Testing the correlations of five spins 1/2

Let Cᵢⱼ = 4⟨Sᵢ·Sⱼ⟩, with ħ = 1. Does any state have these values?
  (a) C₁₂ = −0.6, C₁₃ = −0.7, C₁₄ = −1.1, C₁₅ = −1.2, C₂₃ = −0.8, C₂₄ = −1.1, C₂₅ = −1, C₃₄ = −1, C₃₅ = −1.1, C₄₅ = −0.6
  (b) C₁₂ = −1.2, C₁₃ = 0, C₁₄ = 0, C₁₅ = −1.2, C₂₃ = −1.2, C₂₄ = −0.6, C₂₅ = 0, C₃₄ = 0, C₃₅ = −0.6, C₄₅ = −1.3
  (c) C₁₂ = 0.2, C₁₃ = −1.3, C₁₄ = −1.8, C₁₅ = −1.1, C₂₃ = −1, C₂₄ = −1.2, C₂₅ = −1.5, C₃₄ = 0.1, C₃₅ = −0.5, C₄₅ = 0

(a) Each lies in a pair's range, [−3, 1]. The total spin S of a group fixes Σ Sᵢ·Sⱼ over its pairs at [S(S+1) − Σ s(s+1)]/2, and two groups with largest spins a ≥ b have a scalar product of at least −b(a + 1). So sums of C have floors, which the tables test on each group of sites.

For three sites, the sum over all pairs is at least 4·(3/4 − 3·(3/4))/2, at S = 1/2. The sum from each site in turn to the rest, such as C₁₂ + C₁₃, is at least 4·(−1/2)·2.
sites | all pairs ≥ −3 | each site with the rest ≥ −4
1 2 3 | −2.1 | −1.3, −1.4, −1.5
1 2 4 | −2.8 | −1.7, −1.7, −2.2
1 2 5 | −2.8 | −1.8, −1.6, −2.2
1 3 4 | −2.8 | −1.8, −1.7, −2.1
1 3 5 | −3 | −1.9, −1.8, −2.3
1 4 5 | −2.9 | −2.3, −1.7, −1.8
2 3 4 | −2.9 | −1.9, −1.8, −2.1
2 3 5 | −2.9 | −1.8, −1.9, −2.1
2 4 5 | −2.7 | −2.1, −1.7, −1.6
3 4 5 | −2.7 | −2.1, −1.6, −1.7

For four sites, the sum over all pairs is at least 4·(0 − 4·(3/4))/2, at S = 0. The sum from each site in turn to the rest, such as C₁₂ + C₁₃ + C₁₄, is at least 4·(−1/2)·(5/2). The three ways of splitting them into two pairs give sums such as C₁₃ + C₁₄ + C₂₃ + C₂₄, of at least 4·(−1)·2.
sites | all pairs ≥ −6 | each site with the rest ≥ −5 | two against two ≥ −8
1 2 3 4 | −5.3 | −2.4, −2.5, −2.5, −3.2 | −3.7, −3.5, −3.4
1 2 3 5 | −5.4 | −2.5, −2.4, −2.6, −3.3 | −3.7, −3.7, −3.4
1 2 4 5 | −5.6 | −2.9, −2.7, −2.8, −2.8 | −4.4, −3.5, −3.3
1 3 4 5 | −5.7 | −3, −2.8, −2.7, −2.9 | −4.4, −3.5, −3.5
2 3 4 5 | −5.6 | −2.9, −2.9, −2.7, −2.7 | −4.2, −3.4, −3.6

For five sites, the sum over all pairs is at least 4·(3/4 − 5·(3/4))/2, at S = 1/2. The sum from each site in turn to the rest, such as C₁₂ + C₁₃ + C₁₄ + C₁₅, is at least 4·(−1/2)·3.
sites | all pairs ≥ −6 | each site with the rest ≥ −6
1 2 3 4 5 | −9.2 | −3.6, −3.5, −3.6, −3.8, −3.9

So no state has them: C₁₂ + C₁₃ + C₁₄ + C₁₅ + C₂₃ + C₂₄ + C₂₅ + C₃₄ + C₃₅ + C₄₅ = −0.6 − 0.7 − 1.1 − 1.2 − 0.8 − 1.1 − 1 − 1 − 1.1 − 0.6 = −9.2 is 53% beyond its floor.

(b) Each lies in a pair's range, [−3, 1].

sites | all pairs ≥ −3 | each site with the rest ≥ −4
1 2 3 | −2.4 | −1.2, −2.4, −1.2
1 2 4 | −1.8 | −1.2, −1.8, −0.6
1 2 5 | −2.4 | −2.4, −1.2, −1.2
1 3 4 | 0 | 0, 0, 0
1 3 5 | −1.8 | −1.2, −0.6, −1.8
1 4 5 | −2.5 | −1.2, −1.3, −2.5
2 3 4 | −1.8 | −1.8, −1.2, −0.6
2 3 5 | −1.8 | −1.2, −1.8, −0.6
2 4 5 | −1.9 | −0.6, −1.9, −1.3
3 4 5 | −1.9 | −0.6, −1.3, −1.9

sites | all pairs ≥ −6 | each site with the rest ≥ −5 | two against two ≥ −8
1 2 3 4 | −3 | −1.2, −3, −1.2, −0.6 | −1.8, −2.4, −1.8
1 2 3 5 | −4.2 | −2.4, −2.4, −1.8, −1.8 | −2.4, −4.2, −1.8
1 2 4 5 | −4.3 | −2.4, −1.8, −1.9, −2.5 | −1.8, −4.3, −2.5
1 3 4 5 | −3.1 | −1.2, −0.6, −1.3, −3.1 | −1.8, −2.5, −1.9
2 3 4 5 | −3.7 | −1.8, −1.8, −1.9, −1.9 | −1.2, −2.5, −3.7

sites | all pairs ≥ −6 | each site with the rest ≥ −6
1 2 3 4 5 | −6.1 | −2.4, −3, −1.8, −1.9, −3.1

So no state has them: C₁₂ + C₁₃ + C₁₄ + C₁₅ + C₂₃ + C₂₄ + C₂₅ + C₃₄ + C₃₅ + C₄₅ = −1.2 − 1.2 − 1.2 − 0.6 − 0.6 − 1.3 = −6.1 is 1.7% beyond its floor.

(c) Each lies in a pair's range, [−3, 1].

sites | all pairs ≥ −3 | each site with the rest ≥ −4
1 2 3 | −2.1 | −1.1, −0.8, −2.3
1 2 4 | −2.8 | −1.6, −1, −3
1 2 5 | −2.4 | −0.9, −1.3, −2.6
1 3 4 | −3 | −3.1, −1.2, −1.7
1 3 5 | −2.9 | −2.4, −1.8, −1.6
1 4 5 | −2.9 | −2.9, −1.8, −1.1
2 3 4 | −2.1 | −2.2, −0.9, −1.1
2 3 5 | −3 | −2.5, −1.5, −2
2 4 5 | −2.7 | −2.7, −1.2, −1.5
3 4 5 | −0.4 | −0.4, 0.1, −0.5

sites | all pairs ≥ −6 | each site with the rest ≥ −5 | two against two ≥ −8
1 2 3 4 | −5 | −2.9, −2, −2.2, −2.9 | −5.3, −2.5, −2.2
1 2 3 5 | −5.2 | −2.2, −2.3, −2.8, −3.1 | −4.9, −2.4, −3.1
1 2 4 5 | −5.4 | −2.7, −2.5, −3, −2.6 | −5.6, −2.1, −3.1
1 3 4 5 | −4.6 | −4.2, −1.7, −1.7, −1.6 | −3.3, −2.3, −3.6
2 3 4 5 | −4.1 | −3.7, −1.4, −1.1, −2 | −3.1, −2.4, −2.7

sites | all pairs ≥ −6 | each site with the rest ≥ −6
1 2 3 4 5 | −8.1 | −4, −3.5, −2.7, −2.9, −3.1

So no state has them: C₁₂ + C₁₃ + C₁₄ + C₁₅ + C₂₃ + C₂₄ + C₂₅ + C₃₄ + C₃₅ + C₄₅ = 0.2 − 1.3 − 1.8 − 1.1 − 1 − 1.2 − 1.5 + 0.1 − 0.5 = −8.1 is 35% beyond its floor.